The vorticity at which a superconducting disc nucleates in a non-uniform field

The linearized Ginzburg–Landau operator H = (−i∇ − A)² acts on the continuum disc r < 1, with ∂ψ/∂r = −½ψ at r = 1. The field is B = 4 + 4r², plus a line of 0.5 flux quanta at the centre, where ψ vanishes, so A_φ = 0.5/r + 2r + r³. Which angular factor e^(imφ) has the lowest level E, and what is E?

Bounds, including those on the potential, are rounded outwards (lower ones down, upper ones up). Gaps come from the printed numbers.

The enclosed flux is Φ = 0.5 + 2r² + r⁴ quanta, and sector m has the potential (m − Φ)²/r². Since 0.5 ≤ Φ ≤ 3.5, any m < 0 or m > 4 has a higher potential everywhere than the nearer of those two, and can't be lowest. Put x = r² and write the radial function as r^|m − 0.5| f(x). For f > 0 obeying the boundary conditions, a sector's lowest level lies within the range of Hf/f (Barta). When its numerator and denominator are expanded in x^j(1 − x)^(n − j), with n the larger degree, Hf/f is a weighted mean of the ratios of their coefficients. Numerical solutions suggest separating the sectors at 3.9.

The potential alone exceeds 4.4 for m = 0.

m = 1: Hf = −4x f″ − 6f′ − (2 − 3x − 4x² − x³)f, with f′(1) = −½f(1).
  f = 40 − 36x + 15x² − x³, f′ = −36 + 30x − 3x²,
  Hf/f = (136 − 108x + 64x² − 57x³ + 21x⁴ + 11x⁵ − x⁶)/(40 − 36x + 15x² − x³).
The ratios are 136/40 ≈ 3.40, 708/204 ≈ 3.47, 1564/435 ≈ 3.60, 1839/499 ≈ 3.69, 1194/327 ≈ 3.65, 414/117 ≈ 3.54, 66/18 ≈ 3.67, all below 3.9.

m = 2: Hf = −4x f″ − 10f′ − (6 − x − 4x² − x³)f, with f′(1) = −f(1).
  f = 20 − 20x + 8x² − x³, f′ = −20 + 16x − 3x²,
  Hf/f = (80 − 84x + 66x² − 46x³ + 11x⁴ + 4x⁵ − x⁶)/(20 − 20x + 8x² − x³).
The ratios are 80/20 ≈ 4.00, 396/100 ≈ 3.96, 846/208 ≈ 4.07, 978/231 ≈ 4.23, 629/145 ≈ 4.34, 212/49 ≈ 4.33, 30/7 ≈ 4.29, all above 3.9.

m = 3: Hf = −4x f″ − 14f′ − (10 + x − 4x² − x³)f, with f′(1) = −(3/2)f(1).
  f = 7 − 7x + 2x², f′ = −7 + 4x,
  Hf/f = (28 − 9x + 15x² − 23x³ + x⁴ + 2x⁵)/(7 − 7x + 2x²).
The ratios are 28/7 ≈ 4.00, 131/28 ≈ 4.68, 259/44 ≈ 5.89, 248/34 ≈ 7.29, 104/13 ≈ 8.00, 14/2 ≈ 7.00, all above 3.9.

m = 4: Hf = −4x f″ − 18f′ − (14 + 3x − 4x² − x³)f, with f′(1) = −2f(1).
  f = 4 − 4x + x², f′ = −4 + 2x,
  Hf/f = (16 + 14x² − 15x³ + x⁵)/(4 − 4x + x²).
The ratios are 16/4 ≈ 4.00, 80/16 ≈ 5.00, 174/25 ≈ 6.96, 187/19 ≈ 9.84, 92/7 ≈ 13.14, 16/1 ≈ 16.00, all above 3.9.

So the ground state has m = 1. Polynomials fitted to flatten Hf/f about the numerical energies, checked exactly, for it and for m = 2, which lies about 0.638 higher:
degree | E ≥ | E ≤ | m = 2 level ≥ | ≤ | E's gap/splitting | seconds
3 | 3.524 | 3.610 | 4.178 | 4.236 | 0.13 | 0.009
4 | 3.554 | 3.581 | 4.191 | 4.217 | 0.042 | 0.01
6 | 3.566694 | 3.566789 | 4.204263 | 4.204364 | 1.5e-4 | 0.02
8 | 3.5667402 | 3.5667417 | 4.20431337 | 4.20431371 | 2.4e-6 | 0.03

The candidate sectors' lowest levels are about 8.515 (m = 0), 3.5667 (m = 1), 4.2043 (m = 2), 6.689 (m = 3) and 11.213 (m = 4). The commutator bound H ≥ B would claim 4, which is false here: it omits a boundary term.

The lowest sector as B is scaled, with the flux line fixed:
factor | m | lower | upper
0.3 | 1 | 2.0520 | 2.0521
0.55 | 1 | 2.2210 | 2.2211
0.85 | 1 | 2.9861 | 2.9862
1 | 1 | 3.5667 | 3.5668
1.1 | 1 | 4.0147 | 4.0148